Entropy of the three-colouring problem on the square lattice

The infinite square lattice has a site at each integer (x,y). Bonds join sites that differ by (1,0) or (0,1). Each site has one of the colours a, b, c, and δᵢⱼ is 1 for equal colours and 0 otherwise. The Boltzmann weight has a factor (1 − δᵢⱼ) for each bond. Bound κ = lim Z^(1/N), where Z sums these weights on a rectangle of N sites with free boundaries. The entropy per site is ln κ.

Bounds are rounded outwards (lower ones down, upper ones up). Gaps and percentages come from the printed numbers.

Let λₙ and μₙ be the growth factors of Z per row on an open strip and on a cylinder, with rows of n sites. Building Z column by column instead uses a matrix S that is symmetric, because the weights are mirror symmetric. Rayleigh's principle for S, with half of a strip as trial vector, gives κ^(n−m) ≥ λₙ/λₘ for odd m < n, and tr Sⁿ gives κⁿ ≤ μₙ for even n (Calkin–Wilf).

Each growth factor is the top eigenvalue of a transfer matrix T. Rows equivalent under spatial symmetry or any permutation of the states form one class. Entry (i, j) sums the weights of all rows of class j that can follow one of class i. Rows that are forbidden, or that nothing can follow, are left out.

Strip of 1, on a alone: λ₁ = 2.
Strip of 2, on ab alone: λ₂ = 3. Closing it changes nothing, so μ₂ = λ₂.
Strip of 3, on aba, abc: T = [3 2; 2 2], so λ₃ = (5 + √17)/2 ≈ 4.5616.
Cylinder of 3, on abc alone: μ₃ = 2.
Strip of 4, on abab, abac, abca: T = [3 4 1; 2 4 1; 1 2 2] has the characteristic factor x³ − 9x² + 15x − 6, so λ₄ ≈ 6.9720.
Cylinder of 4, on abab, abac: T = [3 4; 2 4], so μ₄ = (7 + √33)/2 ≈ 6.3723.
Strip of 5, on ababa, ababc, abaca, abacb, abcab, abcba: T = [3 4 2 2 0 2; 2 3 2 2 1 1; 2 4 2 2 0 2; 1 2 1 3 1 1; 0 2 0 2 2 0; 2 2 2 2 0 2] maps (25, 20, 23, 15, 8, 19) to (269, 213, 244, 160, 86, 204), so 244/23 ≤ λ₅ ≤ 269/25. Numerically, λ₅ ≈ 10.683.
Strip of 6, on ababab, ababac, ababca, ababcb, abacab, abacba, abacbc, abcabc, abcacb, abcbca: T = [3 4 2 4 4 0 1 0 2 1; 2 4 1 3 3 1 1 0 2 1; 1 1 3 2 1 2 1 1 1 1; 2 3 2 4 3 1 1 0 2 1; 2 3 1 3 4 0 1 0 2 1; 0 1 2 1 0 3 1 1 1 1; 1 2 2 2 2 2 2 0 2 1; 0 0 2 0 0 2 0 2 0 1; 1 2 1 2 2 1 1 0 3 0; 1 2 2 2 2 2 1 1 0 2] maps (42, 35, 22, 36, 34, 15, 28, 7, 24, 25) to (691, 572, 363, 595, 556, 244, 455, 113, 389, 411), so 113/7 ≤ λ₆ ≤ 595/36. Numerically, λ₆ ≈ 16.392.
Cylinder of 6, on ababab, ababac, abacbc, abcabc: T = [3 12 3 0; 2 10 3 0; 1 6 4 0; 0 0 0 2] has the characteristic factor x³ − 17x² + 37x − 12, so μ₆ ≈ 14.506.

Each eigenvalue lies between a Rayleigh quotient and the largest ratio (Tv)ᵢ/vᵢ of a positive vector (Collatz–Wielandt), and what follows uses those enclosures unrounded, or the exact values. The table takes the best m, and gives the least gap so far in ln κ over the entropy, Δ ≈ 0.43 per site.
n | m | κ ≥ | κ ≤ | gap/Δ | time
2 | 1 | 1.5000 | 1.7321 | 33% | <0.01 s
3 | 1 | 1.5102 | – | 32% | <0.01 s
4 | 3 | 1.5284 | 1.5889 | 9.0% | <0.01 s
5 | 3 | 1.5303 | – | 8.7% | <0.01 s
6 | 5 | 1.5344 | 1.5617 | 4.1% | <0.01 s
7 | 5 | 1.5350 | – | 4.0% | <0.01 s
8 | 7 | 1.5366 | 1.5521 | 2.3% | 0.06 s
9 | 7 | 1.5369 | – | 2.3% | 0.04 s
10 | 9 | 1.5376 | 1.5477 | 1.5% | 0.8 s
11 | 9 | 1.5378 | – | 1.5% | 0.6 s
12 | 11 | 1.5382 | 1.5452 | 1.1% | 9 s

Parity matters here: μ₃^(1/3) = 1.260 is below κ.

Altogether 0.4306 ≤ ln κ ≤ 0.4352. Averaging each interaction independently, like Pauling, gives κ ≈ 3 × (2/3)² = 1.3333, whose logarithm lies 33% of Δ below the lower bound.